The first electron miniband of a CdTe/CdMgTe superlattice with six layers in 17.7 nm

At zero in-plane momentum, an electron's envelope u(z) has H = −(d/dz) p (d/dz) + V, with p = (38.1/m) meV nm² for a relative mass m. These model layers repeat without end:

layer | material | d (nm) | V (meV) | m
1 | Cd0.7Mg0.3Te | 1.2 | 360 | 0.12
2 | CdTe | 5 | 0 | 0.1
3 | Cd0.7Mg0.3Te | 2 | 360 | 0.12
4 | CdTe | 4 | 0 | 0.1
5 | Cd0.7Mg0.3Te | 1.5 | 360 | 0.12
6 | CdTe | 4 | 0 | 0.1

Enclose miniband 1 for all Bloch vectors, in meV.

All bounds are rounded outwards (lower ones down, upper ones up). Widths, gaps and percentages come from the printed bounds.

A free (Neumann) cut lets u jump, so it can only lower the levels. A hard (Dirichlet) one forces u = 0, and can only raise them. Neither leaves any dependence on the Bloch vector. Cutting all six interfaces leaves boxes with levels V + p(jπ/d)², from j = 0 if free and j = 1 if hard. Here p ≈ 317.50, 381.00, 317.50, 381.00, 317.50, 381.00 and pπ²/d² ≈ 2176.1, 150.41, 783.40, 235.02, 1392.7, 235.02. Rounded outwards, the free levels start 0, 0 and the hard ones 151, 236.

Cutting through the middles of layers 1, 3 and 5 leaves three wells.

between layers | lowest free levels ≥ | lowest hard levels ≤
1 and 3 | 53.8, 220.8 | 88.5, 354.4
3 and 5 | 73.7 | 118.6
5 and 1 | 65.7 | 130.1

Sorted, these put miniband 1 in [53.8, 88.5] and miniband 2 above 65.7, which doesn't separate them.

Each level is certified by a count. A layer's solution with end values u and w gives ⟨H − E⟩ = a(u² + w²) − 2buw, where q = √(|E − V|/p), a = pq cot qd and b = pq/sin qd (hyperbolic if E < V). Adding these forms gives an exact Schur complement, a cyclic matrix in which neighbouring interfaces couple by −b (the last by +b if u is antiperiodic). So the levels below E number Σ ⌊qd/π⌋, over layers with E > V, plus that matrix's negative pivots (Wittrick–Williams).

By Floquet theory the bottom of miniband 1 is the first periodic level. At E = 60.5, with p and q unrounded in the later columns:

layer | E − V | q | qd | a | b
1 | −299.5 | 0.9712 | 1.165 | 374.770 | 212.983
2 | 60.5 | 0.3985 | 1.992 | −68.100 | 166.397
3 | −299.5 | 0.9712 | 1.942 | 321.308 | 90.263
4 | 60.5 | 0.3985 | 1.594 | −3.516 | 151.865
5 | −299.5 | 0.9712 | 1.457 | 343.762 | 151.925
6 | 60.5 | 0.3985 | 1.594 | −3.516 | 151.865

From the interface before layer 1, the diagonal is 371.254, 306.670, 253.208, 317.792, 340.246, 340.246 and the corner entry −151.865. These rounded entries have pivots 371, 184, 103, 239, 244, 0.16, of the same signs as the exact ones, so the count is 0 + 0 = 0 and the bottom is above 60.5.

The top of miniband 1 is the first antiperiodic level. At E = 63.2:

layer | E − V | q | qd | a | b
1 | −296.8 | 0.9669 | 1.160 | 373.85 | 213.38
2 | 63.2 | 0.4073 | 2.036 | −77.97 | 173.66
3 | −296.8 | 0.9669 | 1.934 | 320.09 | 90.68
4 | 63.2 | 0.4073 | 1.629 | −9.06 | 155.44
5 | −296.8 | 0.9669 | 1.450 | 342.70 | 152.35
6 | 63.2 | 0.4073 | 1.629 | −9.06 | 155.44

From the interface before layer 1, the diagonal is 364.79, 295.88, 242.12, 311.03, 333.64, 333.64 and the corner entry 155.44. These rounded entries have pivots 365, 171, 65.8, 186, 204, −7.7, of the same signs as the exact ones, so the count is 0 + 1 = 1 and the top is below 63.2.

Bisecting on the same count gives the levels for each choice of cut:

cut at | bottom ≥ | top ≤ | excess over the last row's width | time
every interface | 0 | 151 | 5663% | –
every barrier | 53.8 | 88.5 | 1224% | 0.2 s
middle of layer 1 only | 57.0 | 76.8 | 656% | 88 ms on average
middle of layer 2 only | 58.0 | 78.9 | 698% | –
middle of layer 3 only | 58.83 | 65.96 | 172% | –
middle of layer 4 only | 60.50 | 63.14 | 0.76% | –
middle of layer 5 only | 60.08 | 63.79 | 42% | –
middle of layer 6 only | 58.43 | 67.44 | 244% | –
no cut | 60.50 | 63.12 | – | 74 ms

The free cut in layer 1 loses about 3.5 at the bottom. Adding γu² just after it and subtracting γu² just before it changes nothing in the uncut crystal, but makes the bound 59.24 at γ = 32, 60.50 at γ = 65 and 49.41 at γ = 130 meV nm. These γ are chosen from the uncut crystal's edge state, as about half, once and twice its p(du/dz)/u ≈ 64.6 there.

With no cut, the bottom is also at most 60.51 and the top at least 63.11, so the width lies in [2.60, 2.62]. Miniband 2 starts in [80.49, 80.50], so the gap above lies in [17.37, 17.39].